Delsarte–Yudin bounds for 90 pure states on ℂP² with the image-screened repulsion 1/r − 1/√(r² + 0.09)

N = 90 pure states of a system with 3 levels act as classical particles. Unit vectors x and y have the distance r = √(1 − |⟨x,y⟩|²). The energy E sums 1/r − 1/√(r² + 0.09) over all 4005 pairs, and E₀ is its minimum.

Bounds are rounded outwards (lower ones down, upper ones up). Gaps come from the printed bounds.

Write 1/r − 1/√(r² + 0.09) as f(t), with t = |⟨x,y⟩|². The zonal polynomials of ℂP² are P₁ = (3t − 1)/2, P₂ = (10t² − 8t + 1)/3, P₃ = (35t³ − 45t² + 15t − 1)/4, P₄ = (126t⁴ − 224t³ + 126t² − 24t + 1)/5, P₅ = (462t⁵ − 1050t⁴ + 840t³ − 280t² + 35t − 1)/6, … By the addition theorem, each structure factor S_k = 1 + (1/45) Σ_pairs P_k(t) is a sum of squares. For h = Σ c_k P_k,
E = 4050 c₀ − 45 h(1) + Σ_pairs (f − h) + 45 Σ_(k≥1) c_k S_k,
so E₀ ≥ 4050 c₀ − 45 h(1) if h ≤ f and c₁, c₂, … ≥ 0.

Where should h touch f? The uniform moments are ⟨t^j⟩ = 1/3, 1/6, 1/10, 1/15, 1/21, 1/28, … If S₁ to S_m vanished, a particle's 89 partners would have Σ t^j = 90⟨t^j⟩ − 1 = 29, 14, 8, 5, 23/7, 31/14, … up to j = m. Rule m, the Gauss or Radau quadrature for these sums, puts w partners at each root t of a polynomial. As f's derivatives are nonnegative, its Hermite interpolant there is an h ≤ f. Each has c_k ≥ 0, and proves E₀ ≥ 45 Σ w f. The last column is the rule's own 1 + Σ w P_(m+1)(t), which no real configuration can make negative. All entries are calculated from the unrounded t and w.
m | polynomial | t (w) | f(t) | lower bound | S_(m+1)
1 | 89t − 29 | 0.326 (89) | 0.07397 | 296.2 | −15
2 | t(29t − 14) | 0 (28.93), 14/29 (60.07) | 0.04217, 0.1072 | 344.6 | −11
3 | 45t² − 34t + 4 | 0.146 (54.46), 0.610 (34.54) | 0.05286, 0.1578 | 374.7 | −5.0
4 | t(12t² − 11t + 2) | 0 (13.5), 1/4 (51.2), 2/3 (24.3) | 0.04217, 0.06361, 0.1951 | 385.52 | −2.8
5 | 63t³ − 69t² + 19t − 1 | 0.069 (29.02), 1/3 (40.5), 0.693 (19.48) | 0.04671, 0.07514, 0.2179 | 388.99 | 0.83
At m = 6, the rule has a root outside (0, 1). Rule 5 has S₇ = 5.0, S₈ = −1.3, S₉ = −0.32, S₁₀ = 2.1, S₁₁ = 0.72.

For an explicit h of degree 4, round the nodes to 0, 0.25, 0.25, 0.65, 0.65 (doubled where h is tangent). Calculated unrounded and shown to 5 decimals, f's divided differences are
order 0: 0.04217, 0.06361, 0.06361, 0.18275, 0.18275
order 1: 0.08575, 0.12034, 0.29785, 0.70159
order 2: 0.13837, 0.44377, 1.00936
order 3: 0.46985, 1.41395
order 4: 1.45247
h = 0.04217 + 0.08575t + 0.13837t(t − 0.25) + 0.46985t(t − 0.25)² + 1.45247t(t − 0.25)²(t − 0.65)
= 0.04217 + 0.02152t + 0.46628t² − 1.20049t³ + 1.45247t⁴
= 0.10384 + 0.22549 P₁ + 0.23708 P₂ + 0.15791 P₃ + 0.05764 P₄.
Here f − h = t(t − 0.25)²(t − 0.65)² f⁽⁵⁾(ξ)/120 ≥ 0, h(1) = 0.782 and E₀ ≥ 385.3.

Rule 5 violates S₈ ≥ 0. Linear programs go further, with h ≤ f proved in interval arithmetic.
degree | k > 5 held at S_k ≈ 0 | nearest shells t (w) with w ≥ 0.01, uncertified | lower bound | next S_k ≤ −0.002 (k ≤ 20) | seconds
8 | 8 | 0.086 (28), 0.342 (38.78), 0.695 (19.18) | 389.12 | S₉ = −1.4 | 0.06
9 | 8, 9 | 0.187 (17.78), 0.367 (31.73), 0.697 (18.61) | 389.32 | S₁₅ = −0.12 | 0.06
15 | 8, 9, 15 | 0.192 (17.32), 0.368 (31.44), 0.697 (18.6) | 389.32 | – | 0.07

The best of 1000 numerical descents has, numerically, 90 inequivalent sites, with t from 3×10⁻⁵ to 0.780. Its verified energy gives 389.32 ≤ E₀ ≤ 390.47. Random positions average 480.04, so the correlation energy (the amount that the upper bound saves) is 89.57. Relative to the correlation energy, the gap is 105% at degree 1, 51% at 2, 18% at 3, 5.5% at 4, 1.7% at 5, 1.5% at 8, 1.3% at 9 and 1.3% at 15.

Of the remaining gap of 1.15, Σ (f − h) supplies 64.9% (all shares are uncertified, and from unrounded values). Here the trial's pairs are assigned to the relaxed optimum's nearest shell in t:
r | partners, relaxed | partners, trial | share of gap
0.550 | 18.6 | 19.2 | 51.8%
0.795 | 31.4 | 27.58 | 10.9%
0.899 | 17.3 | 19.53 | 0.7%
0.957 | 2.55 | 9.47 | under 0.1%
0.975 | 19.1 | 13.22 | 1.5%
The S_k supply 35.1%, with 1.5% from those that the next table leaves out. Forbidding P_k at degree 15 adds the last column to the relative gap. A 0 means zero within the solvers' tolerance.
k | c_k | relaxed S_k | trial S_k | share of gap | loss
1 | 0.245 | 0 | 6.6×10⁻⁵ | 0.1% | 211%
2 | 0.283 | 0 | 0.00032 | 0.4% | 89%
3 | 0.223 | 0 | 0.0018 | 1.6% | 43%
4 | 0.119 | 0 | 0.0092 | 4.3% | 14%
5 | 0.0358 | 0 | 0.058 | 8.2% | 3.8%
6 | 0 | 1.3 | 1.9 | 0% | 0
7 | 0 | 3.6 | 2.2 | 0% | 0
8 | 0.00528 | 0 | 0.54 | 11.2% | 0.26%
9 | 0.00397 | 0 | 0.49 | 7.8% | 0.22%

No slack term can exceed the gap, so a ground state has every r ≥ 0.21 (by interval bounds on the last f − h; the trial's least is 0.469) and S₁ ≤ 1.15/(45c₁) ≤ 0.11.